A one-dimensional cluster A₄B₂ with contact forces

The real line holds four bosons A of mass 4 and two bosons B of mass 3. H = Σpᵢ²/2mᵢ + Σgᵢⱼδ(xᵢ − xⱼ) over 15 pairs (ħ = 1), where g(AA) = −1, g(AB) = −1 and g(BB) = 1. Is A₄B₂ stable, and where is the bottom E of its spectrum?

Decimal bounds, including those on the margin of stability, are rounded outwards (lower ones down, upper ones up). Percentages come from the printed bounds.

A pair of reduced mass μ has the cusp exp(−κ|x|), with κ = −μg: κ(AA) = 1 × 2 = 2, κ(AB) = 1 × 12/7 = 12/7 and κ(BB) = −1 × 3/2 = −3/2. So A₂ is bound at −½ × 2 × 1 = −1 and AB is bound at −½ × 12/7 × 1 = −6/7.

Hall–Post: the internal kinetic energy is the sum of the pairs' relative ones with weights (mᵢ + mⱼ)/22, and each weight divides that pair's energy. Dropping the BB repulsion leaves E ≥ −6 × 1/(4/11) − 8 × (6/7)/(7/22) = −3729/98 ≥ −38.0511.

Barta: E is at least the least Hψ/ψ of any positive ψ. The product ψ of the 15 cusps cancels every δ, and decays in each gap at the rate a = Σκ of the pairs spanning it. With vᵢ = −∂ᵢ ln ψ/mᵢ, the nine orderings up to reflection have
ordering | a | v | Hψ/ψ = −Σ½mv² | probability
AAAABB | 66/7, 104/7, 114/7, 96/7, 75/14 | −33/14, −19/14, −5/14, 9/14, 39/14, 25/14 | −6331/196 | 0.1032
AAABAB | 66/7, 104/7, 114/7, 159/14, 75/14 | −33/14, −19/14, −5/14, 23/14, 3/2, 25/14 | −5563/196 | 0.1246
AAABBA | 66/7, 104/7, 114/7, 159/14, 66/7 | −33/14, −19/14, −5/14, 23/14, 9/14, 33/14 | −6043/196 | 0.0708
AABAAB | 66/7, 104/7, 187/14, 159/14, 75/14 | −33/14, −19/14, 1/2, 1/2, 3/2, 25/14 | −4891/196 | 0.1519
AABABA | 66/7, 104/7, 187/14, 159/14, 66/7 | −33/14, −19/14, 1/2, 1/2, 9/14, 33/14 | −5371/196 | 0.0863
AABBAA | 66/7, 104/7, 187/14, 104/7, 66/7 | −33/14, −19/14, 1/2, −1/2, 19/14, 33/14 | −5947/196 | 0.0330
ABAAAB | 66/7, 159/14, 187/14, 159/14, 75/14 | −33/14, −9/14, −1/2, 1/2, 3/2, 25/14 | −4315/196 | 0.1988
ABAABA | 66/7, 159/14, 187/14, 159/14, 66/7 | −33/14, −9/14, −1/2, 1/2, 9/14, 33/14 | −685/28 | 0.0565
BAAAAB | 75/14, 159/14, 187/14, 159/14, 75/14 | −25/14, −3/2, −1/2, 1/2, 3/2, 25/14 | −3835/196 | 0.1749
The least value, in AAAABB, proves E ≥ −6331/196 ≥ −32.3011. The probabilities go as 1/Πa, halved for AABBAA, ABAABA and BAAAAB with no separate mirror image, and averaging with their unrounded values gives E ≤ −25.3907.

The v need not be a gradient. Squaring ∂ᵢ + mᵢvᵢ proves E ≥ −max Σ½mv² whenever the separation speeds of two neighbours, before and after their exchange, add up to at least −2g: 2 for AA, 2 for AB and −2 for BB. The optimum rounds to this, with v reversed and negated in mirror images.
ordering | v | Σ½mv²
AAAABB | −2.22, −1.22, −0.22, 0.78, 2.42, 1.42 | 25.9564
AAABAB | −2.28, −1.28, −0.28, 1.17, 1.53, 1.89 | 25.9237
AAABBA | −2.22, −1.22, −0.22, 1.5, 0.5, 2.14 | 25.8396
AABAAB | −2.31, −1.31, 0, 0.55, 1.55, 2.06 | 25.8798
AABABA | −2.29, −1.29, 0.23, 0.51, 0.81, 2.3 | 25.9801
AABBAA | −2.2, −1.2, 0.5, −0.5, 1.2, 2.2 | 25.87
ABAAAB | −2.36, −1.16, −0.47, 0.53, 1.53, 2.17 | 25.90635
ABAABA | −2.34, −0.98, −0.5, 0.5, 0.98, 2.34 | 25.7836
BAAAAB | −2.3, −1.5, −0.5, 0.5, 1.5, 2.3 | 25.87
In ABAAAB, for instance, AB has 1.2 + 0.8 = 2 with BAAAAB, BA has 0.69 + 1.31 = 2 with AABAAB, AA has 2 × 1 = 2 and AB has 0.64 + 1.36 = 2 with ABAABA. Hence E ≥ −25.9801.

For an upper bound, let the rate in a gap depend freely on the two groups that it separates: a = 9.2 for A–A₃B₂, 6 for B–A₄B, 14.5 for A₂–A₂B₂, 12 for AB–A₃B, 13 for B₂–A₄, 15.7 for A₃–AB₂ and 14 for A₂B–A₂B.
ordering | probability, rounded to sum to 1 | v | Σ½mv² | contacts Σga
AAAABB | 0.1220 | −2.3, −1.325, −0.3, 0.675, 7/3, 2 | 29.35 | −9.2 − 14.5 − 15.7 − 13 + 6 = −46.4
AAABAB | 0.1322 | −2.3, −1.325, −0.3, 37/30, 1.5, 2 | 27.05 | −9.2 − 14.5 − 15.7 − 12 − 6 = −57.4
AAABBA | 0.0862 | −2.3, −1.325, −0.3, 37/30, 14/15, 2.3 | 28.44 | −9.2 − 14.5 − 15.7 + 12 − 9.2 = −36.6
AABAAB | 0.1482 | −2.3, −1.325, 1/6, 0.5, 1.5, 2 | 25.13 | −9.2 − 14.5 − 14 − 12 − 6 = −55.7
AABABA | 0.0966 | −2.3, −1.325, 1/6, 0.5, 14/15, 2.3 | 26.52 | −9.2 − 14.5 − 14 − 12 − 9.2 = −58.9
AABBAA | 0.0400 | −2.3, −1.325, 1/6, −1/6, 1.325, 2.3 | 28.27 | −9.2 − 14.5 + 14 − 14.5 − 9.2 = −33.4
ABAAAB | 0.1791 | −2.3, −14/15, −0.5, 0.5, 1.5, 2 | 23.39 | −9.2 − 12 − 14 − 12 − 6 = −53.2
ABAABA | 0.0584 | −2.3, −14/15, −0.5, 0.5, 14/15, 2.3 | 24.77 | −9.2 − 12 − 14 − 12 − 9.2 = −56.4
BAAAAB | 0.1373 | −2, −1.5, −0.5, 0.5, 1.5, 2 | 22.00 | −6 − 12 − 14 − 12 − 6 = −50
The unrounded entries give E ≤ −25.6902, and sums of 3, 8 and 24 such functions, which lack in–out correlation between identical particles, give −25.7506, −25.7700 and −25.7736 (1.1 s).

Against E ≤ −25.7736, relative gaps are 48% for Hall–Post, 25% for Barta and 0.49% for the unrounded v, whose bound is −25.9004 (30 ms). Dropping the BB repulsion lowers that to −28.368. Uncertified, the optimum's multipliers (and the trial state) give probability 0.166 (0.175) to ABAAAB, 0.147 (0.150) to AABAAB and 0.140 (0.137) to AAABAB, the trial state's three likeliest orderings, while ⟨δ⟩ is 4.25 (4.24) for AA, 3.55 (3.54) for AB and 2.05 (2.22) for BB.

The same bound on the fragments gives thresholds of at least −18.8471 for B + A₄B, at least −13.2012 for A + A₃B₂, at least −10.1381 for AB + A₃B, −10 for B₂ + A₄, at least −7.2352 for A₂B + A₂B, at least −6.3667 for A₂ + A₂B₂ and at least −5.4561 for A₃ + AB₂. So A₄B₂ is stable, by at least 6.9265, or about 27% of |E|.